Solvable potentials from below for a quartic potential with a 1/r⁴ core in four dimensions

(a) A particle in four dimensions has H = −∇² + V with V = r⁴/2 + 4/r⁴ (ħ²/2m = 1). E₀ < E₁ < … are its levels among radial states. Bound the first levels from below, each by its own solvable potential, and enclose the spacing E₁ − E₀.
(b) As in (a), with V = 2r⁴ + 4/r⁴.

Bounds are rounded outwards (lower ones down, upper ones up). Percentages and bounds on E₁ − E₀ come from the rounded numbers as printed.

(a) Here ∇²ψ = ψ″ + 3ψ′/r, with weight r³.

By the min–max principle, V ≥ V₀ + C everywhere puts each level at least C above the matching level of V₀. The best V₀ can differ for each n.

Level n = 0. The isotonic potential V₀ = 4r² + 45/(4r²) has levels eₙ = 2(4n + 9). Since
  r⁴(V − V₀ + 173/16) = r⁸/2 − 4r⁶ + 173r⁴/16 − 45r²/4 + 4 = (1/2)(r⁴ − 4r² + 14/5)² + (1/80)(r² − 2)² + 3/100 ≥ 0
min–max gives E₀ ≥ 18 − 173/16 = 115/16.

Level n = 1. The isotonic potential V₀ = 121r²/25 + 336/(25r²) has levels eₙ = (11/5)(4n + 48/5). Since
  r⁴(V − V₀ + 29/2) = r⁸/2 − 121r⁶/25 + 29r⁴/2 − 336r²/25 + 4 = (r² − 2/3)²[(1/2)(r² − 313/75)² + 28/5625] + 22r²/675 + 86/675 ≥ 0
min–max gives E₁ ≥ 748/25 − 29/2 = 771/50.

Level n = 2. The isotonic potential V₀ = 49r²/9 + 15/r² has levels eₙ = (7/3)(4n + 10). Since
  r⁴(V − V₀ + 141/8) = r⁸/2 − 49r⁶/9 + 141r⁴/8 − 15r² + 4 = (1/2)(r⁴ − 49r²/9 + 14/5)² + 13r⁴/3240 + 11r²/45 + 2/25 ≥ 0
min–max gives E₂ ≥ 42 − 141/8 = 195/8.

Upper bounds. The eigenvalues of H on any two-dimensional subspace, its Ritz values, lie above E₀ and E₁ in turn. Take φ = r³ e^(−9r²/8) and the orthogonal χ = (r² − 20/9)φ. Matrix elements are taken as (g, Hh) = ∫(g′h′ + Vgh). Averaging over the normalized φ², ⟨rⁿ⁺²⟩/⟨rⁿ⟩ = 2(n + 10)/9, so ⟨1/r⁴⟩ = 27/64, ⟨1/r²⟩ = 9/16, ⟨r²⟩ = 20/9, ⟨r⁴⟩ = 160/27, ⟨r⁶⟩ = 4480/243 and ⟨r⁸⟩ = 143360/2187. Then
  (φ, Hφ) = ⟨r⁴/2 + 81r²/16 − 27/2 + 9/r² + 4/r⁴⟩ = 80/27 + 45/4 − 27/2 + 81/16 + 27/16 = 403/54
  (φ, Hχ) = ⟨r⁶/2 + 569r⁴/144 − 117r²/4 + 45 − 16/r² − 80/(9r⁴)⟩ = 2240/243 + 5690/243 − 65 + 45 − 9 − 15/4 = −113/972
  (χ, Hχ) = ⟨r⁸/2 + 409r⁶/144 − 3445r⁴/81 + 130r² − 388/3 + 80/(3r²) + 1600/(81r⁴)⟩ = 71680/2187 + 114520/2187 − 551200/2187 + 2600/9 − 388/3 + 15 + 25/3 = 34978/2187
  ‖χ‖² = ⟨r⁴ − 40r²/9 + 400/81⟩ = 160/27 − 800/81 + 400/81 = 80/81
The Ritz values solve (E − 403/54)(E − 17489/1080) = 12769/933120, so E₀ ≤ 25549/2160 − √((3143/720)² + 12769/933120) < 7.47 and E₁ ≤ 25549/2160 + √((3143/720)² + 12769/933120) < 16.20.

So 7.18 ≤ E₀ ≤ 7.47 and 15.42 ≤ E₁ ≤ 16.20, which gives 7.95 ≤ E₁ − E₀ ≤ 9.02. Numerically (not certified) the levels are 7.449, 16.141 and 25.823, so the lower bounds 7.18, 15.42 and 24.37 miss by 3.1%, 8.3% and 17% of the first spacing.

(b) Level n = 0. The isotonic potential V₀ = 169r²/16 + 15/r² has levels eₙ = (13/4)(4n + 10). Since
  r⁴(V − V₀ + 315/16) = 2r⁸ − 169r⁶/16 + 315r⁴/16 − 15r² + 4 = 2(r⁴ − 169r²/64 + 7/5)² + (289/2048)(r² − 64/85)² + 3r⁴/5120 ≥ 0
min–max gives E₀ ≥ 65/2 − 315/16 = 205/16.

Level n = 1. The isotonic potential V₀ = 324r²/25 + 459/(25r²) has levels eₙ = (18/5)(4n + 54/5). Since
  r⁴(V − V₀ + 107/4) = 2r⁸ − 324r⁶/25 + 107r⁴/4 − 459r²/25 + 4 = 2(r⁴ − 81r²/25 + 7/5)² + (387/2500)(r² − 30/43)² + 1/215 ≥ 0
min–max gives E₁ ≥ 1332/25 − 107/4 = 2653/100.

Level n = 2. The isotonic potential V₀ = 361r²/25 + 504/(25r²) has levels eₙ = (19/5)(4n + 56/5). Since
  r⁴(V − V₀ + 127/4) = 2r⁸ − 361r⁶/25 + 127r⁴/4 − 504r²/25 + 4 = 2(r⁴ − 361r²/100 + 7/5)² + 429r⁴/5000 + 7r²/125 + 2/25 ≥ 0
min–max gives E₂ ≥ 1824/25 − 127/4 = 4121/100.

Upper bounds. Take φ = r⁴ e^(−2r²) and the orthogonal χ = (r² − 3/2)φ. Averaging over the normalized φ², ⟨rⁿ⁺²⟩/⟨rⁿ⟩ = (n + 12)/8, so ⟨1/r⁴⟩ = 4/5, ⟨1/r²⟩ = 4/5, ⟨r²⟩ = 3/2, ⟨r⁴⟩ = 21/8, ⟨r⁶⟩ = 21/4 and ⟨r⁸⟩ = 189/16. Then
  (φ, Hφ) = ⟨2r⁴ + 16r² − 32 + 16/r² + 4/r⁴⟩ = 21/4 + 24 − 32 + 64/5 + 16/5 = 53/4
  (φ, Hχ) = ⟨2r⁶ + 13r⁴ − 64r² + 72 − 20/r² − 6/r⁴⟩ = 21/2 + 273/8 − 96 + 72 − 16 − 24/5 = −7/40
  (χ, Hχ) = ⟨2r⁸ + 10r⁶ − 183r⁴/2 + 192r² − 140 + 24/r² + 9/r⁴⟩ = 189/8 + 105/2 − 3843/16 + 288 − 140 + 96/5 + 36/5 = 827/80
  ‖χ‖² = ⟨r⁴ − 3r² + 9/4⟩ = 21/8 − 9/2 + 9/4 = 3/8
The Ritz values solve (E − 53/4)(E − 827/30) = 49/600, so E₀ ≤ 2449/120 − √((859/120)² + 49/600) < 13.25 and E₁ ≤ 2449/120 + √((859/120)² + 49/600) < 27.58.

So 12.81 ≤ E₀ ≤ 13.25 and 26.53 ≤ E₁ ≤ 27.58, which gives 13.28 ≤ E₁ − E₀ ≤ 14.77. Numerically (not certified) the levels are 13.192, 27.508 and 43.316, so the lower bounds 12.81, 26.53 and 41.21 miss by 2.7%, 6.8% and 15% of the first spacing.